Raising a 2-RDM bound without knowing the answer: 10 electrons in 8 orbitals of Ni(OH)(CH₃)₂⁻ with its Ni–O bond stretched to 2.40 Å

Ni(OH)(CH₃)₂⁻, trigonal planar at the metal, with its Ni–O bond stretched from 1.81 to 2.40 Å. Bond lengths in Å: O–H3 0.96. We keep 10 electrons in 8 atom-centred combinations of RHF/def2-SVP orbitals, and freeze the other 46. They are 1 = sp(O→H3), 2 = s(H3), 3 = dxy(Ni), 4 = dxz(Ni), 5 = p(O), 6 = pz(O), 7 = dyz(Ni), 8 = s(Ni).

H = Σ h_pq E_pq + ½ Σ (pq|rs)(E_pq E_rs − δ_qr E_ps), where E_pq = a_p†a_q + b_p†b_q, and a and b annihilate up and down electrons. Our bounds are for this finite model, defined by these rounded integrals, with h_pq = h_qp, (pq|rs) = (qp|rs) = (rs|pq) and all others zero. Repulsion integrals under 2 were replaced by their mean field. All energies are in millihartree.
h11 = −4783, h22 = −3027, h33 = −4542, h44 = −4508, h55 = −4203, h66 = −4185, h77 = −4276, h88 = −2311, h12 = −419, h13 = 8, h15 = −13, h18 = 30, h25 = −32, h28 = 23, h35 = 7, h38 = −2, h58 = −77, h67 = 30
(11|11) = 1057, (11|22) = 546, (11|33) = 211, (11|44) = 206, (11|55) = 747, (11|66) = 756, (11|77) = 208, (11|88) = 220, (22|22) = 763, (22|33) = 169, (22|44) = 167, (22|55) = 419, (22|66) = 423, (22|77) = 167, (22|88) = 172, (33|33) = 1015, (33|44) = 934, (33|55) = 229, (33|66) = 218, (33|77) = 876, (33|88) = 370, (44|44) = 1009, (44|55) = 223, (44|66) = 213, (44|77) = 875, (44|88) = 369, (55|55) = 717, (55|66) = 653, (55|77) = 224, (55|88) = 230, (66|66) = 731, (66|77) = 215, (66|88) = 225, (77|77) = 889, (77|88) = 362, (88|88) = 288
(12|12) = 20, (15|15) = 71, (16|16) = 72, (18|18) = 2, (25|25) = 8, (26|26) = 9, (34|34) = 39, (37|37) = 35, (38|38) = 7, (47|47) = 35, (48|48) = 5, (56|56) = 35, (58|58) = 6, (68|68) = 4, (78|78) = 13
(11|12) = −3, (11|15) = −4, (11|18) = 7, (11|25) = 4, (11|28) = −10, (11|35) = 2, (11|58) = −11, (11|67) = −3, (22|12) = 38, (22|15) = −2, (22|25) = 3, (22|28) = −10, (22|35) = 2, (22|38) = 2, (22|58) = 2, (33|12) = −3, (33|13) = −5, (33|15) = 6, (33|18) = −2, (33|25) = 7, (33|28) = −4, (33|35) = −8, (33|58) = 8, (33|67) = −12, (44|12) = −2, (44|13) = −5, (44|15) = 5, (44|25) = 6, (44|28) = −4, (44|35) = −7, (44|58) = 7, (44|67) = −12, (55|12) = −14, (55|15) = −4, (55|18) = 6, (55|25) = 2, (55|28) = −7, (55|35) = 2, (55|58) = −4, (66|12) = −14, (66|18) = 6, (66|25) = 2, (66|28) = −7, (66|35) = 2, (66|58) = −4, (66|67) = −2, (77|12) = −2, (77|13) = −4, (77|15) = 5, (77|18) = −2, (77|25) = 7, (77|28) = −4, (77|35) = −6, (77|58) = 7, (77|67) = −13, (88|12) = −3, (88|15) = 6, (88|25) = 6, (88|28) = −2, (88|58) = 3
(12|18) = −2, (15|18) = −4, (15|25) = 6, (15|58) = −3, (16|26) = 6, (16|56) = −2, (16|68) = −5, (34|78) = 4

We want a good lower bound on the energy E of the lowest singlet, and will compare with a trial state only at the end. The variational 2-RDM (two-electron reduced density matrix) lower bound, or bootstrap, is a semidefinite program. Its unknowns are the one- and two-body moments (expectation values), and it minimizes ⟨H⟩ under conditions that the true state meets. The moments that it finds, the minimizer, need not be those of any state. They can be taken real, and averaged over spin rotations and the changes of orbitals' signs that leave H unchanged. We start with the sum rules ⟨N⟩ = 10, ⟨E_pq N⟩ = 10⟨E_pq⟩ and ⟨S²⟩ = 0, and with ⟨O†O⟩ ≥ 0 for every O that removes two electrons (the P condition), adds two (Q) or moves one (G). At each step we try further conditions, going on to larger ones, up to a limit, if none gains much. We shortlist them by their results, and from that list keep the cheapest that gains at least three quarters as much as the best.

For orbital 1, say, α1 = a1†a1, β1 = b1†b1, α1′ = 1 − α1, n1 = E11, m1 = 2 − n1, q1 = n1 − 1, S1 is its spin, and z1, s1 and d1 project on zero, single and double occupation. Numbers are computed in floating point unless they are called proved. Proved bounds are rounded outwards. Unproved energies and gains can be off by 1 in their last digit, as we round them so that they add up. Working uses the printed numbers, an expectation value given without working uses the unrounded moments, and a 0 may be a small number rounded.

Step 1. P, Q and G give −23750.443. We show a few of the moments, rounded, in units of 10⁻⁴.
moment | meaning | minimizer
q1 | excess electrons in sp(O→H3) | 2308
q2 | excess electrons in s(H3) | −2308
n7 | electrons in dyz(Ni) | 1381
q1q2 | excess electrons in sp(O→H3) times excess electrons in s(H3) | −4424
m4n7 | holes in dxz(Ni) times electrons in dyz(Ni) | 1266
m3n7 | holes in dxy(Ni) times electrons in dyz(Ni) | 1237
S1·S2 | spin correlation of sp(O→H3) and s(H3) | −4157
S5·S8 | spin correlation of p(O) and s(Ni) | −475
S6·S7 | spin correlation of pz(O) and dyz(Ni) | −92
E21 | an electron from sp(O→H3) to s(H3) | 9535
E21² | a pair from sp(O→H3) to s(H3) | 3763
E85 | an electron from p(O) to s(Ni) | 3415

Erdahl's T1 condition is ⟨O†O + OO†⟩ ≥ 0 for any sum O of products of three annihilators. The three-body terms cancel. T2 is like T1, but for products of a creator followed by two annihilators. The negative eigenvalues of the whole T1 matrix, over spin orbitals, add up to −348 in those units, with most weight on products of the orbitals 568 (10%), 358 (8%), 377 (7%) and 233 (7%). Those of T2 add up to −3021, led by 3†17 (5%), 7†23 (4%), 3†37 (3%) and 3†27 (3%).

To find the numbered tests, we scan thousands of simple inequalities at the minimizer, and pick a few that it breaks, favouring short ones with a large estimated gain.

(1) This tests the amplitude for moving an electron from p(O) to sp(O→H3) with the T1 operators u = a5b6a8 and v = a1b6a8, writing (u,v) for ⟨u†v + vu†⟩.
(u,u) = ⟨α5β6α8 + α5′β6′α8′⟩ = ⟨½ n8 + ¼ m5m6 − ¼ m5n8 − ¼ m6n8 − ⅓ S5·S6 + ⅓ S5·S8 − ⅓ S6·S8⟩ = ½(661) + ¼(1) − ¼(653) − ¼(24) − ⅓(0) + ⅓(−475) − ⅓(5) = 1.5
(v,v) = ⟨α1β6α8 + α1′β6′α8′⟩ = ⟨¼ m6 + ¼ n8 − ¼ q1m6 + ¼ q1n8 − ¼ m6n8 − ⅓ S1·S6 + ⅓ S1·S8 − ⅓ S6·S8⟩ = ¼(128) + ¼(661) − ¼(55) + ¼(250) − ¼(24) − ⅓(7) + ⅓(−29) − ⅓(5) ≈ 226
(u,v) = ⟨−a1†a5β6′ + a1†a5α8⟩ = ⟨−⅓ E15m6 + ⅙ E15n8 + ⅙ E16E65 − ⅙ E85E18⟩ = −⅓(1) + ⅙(81) + ⅙(1) − ⅙(−166) = 41
For O = 5u − v, (O,O) = 25(1.5) + 226 − 10(41) = −146.5, which is impossible.

(2) X = n7 + n8 − m3 − m4, the electrons in dxy(Ni), dxz(Ni), dyz(Ni) and s(Ni) less 4, takes integer values, so X² ≥ X.
⟨X⟩ = ⟨n7 + n8 − m3 − m4⟩ = 1381 + 661 − 620 − 634 = 788
⟨X²⟩ = ⟨m3 + m4 + n7 + n8 + 2 z3 + 2 z4 + 2 d7 + 2 d8 + 2 m3m4 − 2 m3n7 − 2 m3n8 − 2 m4n7 − 2 m4n8 + 2 n7n8⟩ = 620 + 634 + 1381 + 661 + 2(308) + 2(316) + 2(611) + 2(5) + 2(1) − 2(1237) − 2(65) − 2(1266) − 2(88) + 2(138) = 742
⟨½X(X − 1)⟩ = ½(742) − ½(788) = −23, which is impossible.

(3) An odd number of electrons in sp(O→H3), s(H3) and pz(O) leaves a net spin. With Y = q1 + q2 − 2 m5 − m6 + 1 and T = S1 + S2 − S6, Y + 2Tz is odd, so its square is at least 1, and averaging over rotations gives 3Y² + 4T² ≥ 3.
⟨Y²⟩ = ⟨3 + 2 q1 + 2 q2 − m6 − s1 − s2 + 8 z5 + 2 z6 + 2 q1q2 − 4 q1m5 − 2 q1m6 − 4 q2m5 − 2 q2m6 + 4 m5m6⟩ = 30000 + 2(2308) + 2(−2308) − 128 − 5553 − 5556 + 8(5) + 2(6) + 2(−4424) − 4(258) − 2(55) − 4(−225) − 2(−29) + 4(1) = 9787
⟨T²⟩ = ⟨¾ s1 + ¾ s2 + ¾ s6 + 2 S1·S2 − 2 S1·S6 − 2 S2·S6⟩ = ¾(5553) + ¾(5556) + ¾(116) + 2(−4157) − 2(7) − 2(−4) ≈ 99
⟨3Y² + 4T² − 3⟩ = 3(9787) + 4(99) − 30000 = −243, which is impossible.

Braces limit O to some orbitals. Three sets in braces give the orbitals for each of O's three factors. Doublet or quartet limits O to that spin. We can ask that a few orbitals have a positive reduced density matrix, with only the electron numbers and spins that the other orbitals can complete. Its higher moments are new unknowns, shared with any other condition on those orbitals.
A condition's cost is its number of Lagrange multipliers: one for an equation or inequality, and r(r + 1)/2 for each spin block with r rows, which makes 6304 for P, Q and G. Its least eigenvalue is that of its matrix at the current minimizer, in the moments' units, with a row for each distinct product of operators. Its gain is the rise in the bound when we add it and solve again. A density matrix has a row for each allowed state. Higher moments are chosen to make the least eigenvalue as large as possible, even where kept conditions share them.
To search for good orbitals for a type of condition, we estimate the gains of many choices, solve with up to three of the most promising, and list the best. Other candidates may just take the orbitals of a numbered test. In all we solve with 15 conditions, and list 10.
condition | cost | least eigenvalue | gain
(3) alone | 1 | – | 0.142
(2) alone | 1 | – | 0.364
(1) with any coefficients | 3 | −6.1 | 0.074
density matrix of {1,2,8} | 105 | −0.38 | 0.115
quartet T2 on {1,2,5,8} | 300 | −7.7 | 0.286
doublet T1 on {1,5}{1,2,8}{5,6,8} | 351 | −8.9 | 0.212
T1 on {1,2,5,6,8} | 875 | −9.7 | 0.364
density matrix of {3,4,7,8} | 902 | −0.30 | 0.676
density matrix of {1,2,5,6} | 902 | −0.22 | 0.708
T1 on {2,6}{1,2,3,5,6}{1,2,5,6,8} | 1217 | −9.7 | 0.289
We keep the density matrix of {1,2,5,6}, and the bound rises to −23749.735.

Step 2. From here on we mostly pick moments that have changed a lot, or that a test below depends on.
moment | meaning | last minimizer | minimizer
m6 | holes in pz(O) | 128 | 98
S5·S7 | spin correlation of p(O) and dyz(Ni) | −19 | −2
S6·S7 | spin correlation of pz(O) and dyz(Ni) | −92 | −69
E21 | an electron from sp(O→H3) to s(H3) | 9535 | 9540
E15E25 | electrons from p(O) to sp(O→H3) and from p(O) to s(H3) | 226 | 157

The negative eigenvalues of T1 add up to −94, led by 358 (16%), 458 (9%), 148 (7%) and 124 (5%). Those of T2 add up to −1150, led by 3†37 (4%), 3†33 (3%), 3†17 (3%) and 3†57 (2%).

We solve with 23 conditions, and list 12.
condition | cost | least eigenvalue | gain
density matrix of {2,5,8} | 105 | −0.17 | 0.030
T1 on {1,2,5,8} | 220 | −0.68 | 0.003
T1 on {2,8}{1,2,6}{1,2,5,6} | 396 | −0.93 | 0.027
doublet T1 on {4,6}{1,2,8}{2,5,8} | 406 | −4.7 | 0.003
density matrix of {1,2,5,8} | 902 | −0.08 | 0.129
density matrix of {3,4,7,8} | 902 | −0.08 | 0.112
quartet T2 on {1,2,5,7,8} | 1275 | −4.1 | 0.068
T1 on {1,2,3,5,6,8} | 2695 | −2.9 | 0.065
quartet T2 on {1,2,3,4,5}†{1,2,3,4,5}{2,3,4,5,8} | 2850 | −4.7 | 0.045
T2 on {1,2,3,5,8}†{2,8}{1,2,3,5,8} | 3870 | −7.0 | 0.089
quartet T2 on {1,2,3,5,7,8} | 4095 | −7.6 | 0.098
T1 on {1,2,3,5,6,7,8} | 6958 | −3.0 | 0.076
We keep the density matrix of {1,2,5,8}, and the bound rises to −23749.606.

Step 3.
moment | meaning | last minimizer | minimizer
m5n7 | holes in p(O) times electrons in dyz(Ni) | 102 | 111
S2·S8 | spin correlation of s(H3) and s(Ni) | 12 | 10
S5·S8 | spin correlation of p(O) and s(Ni) | −459 | −454
E21 | an electron from sp(O→H3) to s(H3) | 9540 | 9541
E73² | a pair from dxy(Ni) to dyz(Ni) | −3376 | −3383

The negative eigenvalues of T1 add up to −116, led by 358 (15%), 124 (12%), 148 (12%) and 458 (7%). Those of T2 add up to −1306, led by 3†37 (4%), 3†17 (3%), 3†33 (3%) and 3†57 (3%).

We solve with 9 conditions, and list 7.
condition | cost | least eigenvalue | gain
density matrix of {3,4,7,8} | 902 | −0.06 | 0.077
density matrix of {1,2,3,5} | 902 | −0.54 | 0.050
quartet T2 on {1,3,4,5,6,7,8} | 10878 | −3.8 | 0.032
T1 on {2,3,5,8}{2,4,6,7,8}{1,3,4,5,6,7,8} | 10917 | −7.0 | 0.026
doublet T1 | 14196 | −6.5 | 0.038
all of T1 | 15792 | −7.0 | 0.039
quartet T2 | 25200 | −16 | 0.071
We keep the density matrix of {3,4,7,8}, and the bound rises to −23749.529.

We stop here, as the conditions' gains have become small next to their total so far.

How much is still missing? The bound has risen by 0.914, while the sum of T2's negative eigenvalues, in units of 10⁻⁴, has gone from −3021 to −965. But that sum can't see what T2 itself misses, so a small one doesn't mean a small gap. To know, we need an upper bound.
A configuration lists the number of electrons in each orbital. The upper bound comes from a trial state, here the lowest singlet eigenvector, at −23749.248. Its main configurations, with their weights rounded down, are 11222200 48.7%, 20222200 28.7%, 02222200 9.5%, 11221201 2.7%, 20221201 2.4%, 11202220 1.6%. So the gap was 1.195 and is now 0.281, with 76% of it closed.

T2′ extends T2 by letting each of its two squares add its own single annihilators, on any of the same orbitals, to O.
These three additions cost 2706. Leaving out each addition in turn would lose 0.084, 0.094 and 0.077. For comparison, P, Q and G would leave 0.712 with all of T1 at a cost of 15792, or 0.044 with all of T2′ at a cost of 164856.

For the conditions that we kept, the Lagrange multipliers write H as a constant plus terms with nonnegative expectation values (a sum-of-squares certificate, too long to print). Rounding them and the trial state, checking in exact arithmetic and rounding the result outwards proves −23749.530 ≤ E ≤ −23749.248.
Evaluating the certificate in the trial state shows where the remaining gap is, rounded so as to add up: 0.003 in P, 0.065 in Q, 0.126 in G, 0.023 in the density matrix of {1,2,5,6}, 0.015 in the density matrix of {1,2,5,8} and 0.049 in the density matrix of {3,4,7,8}.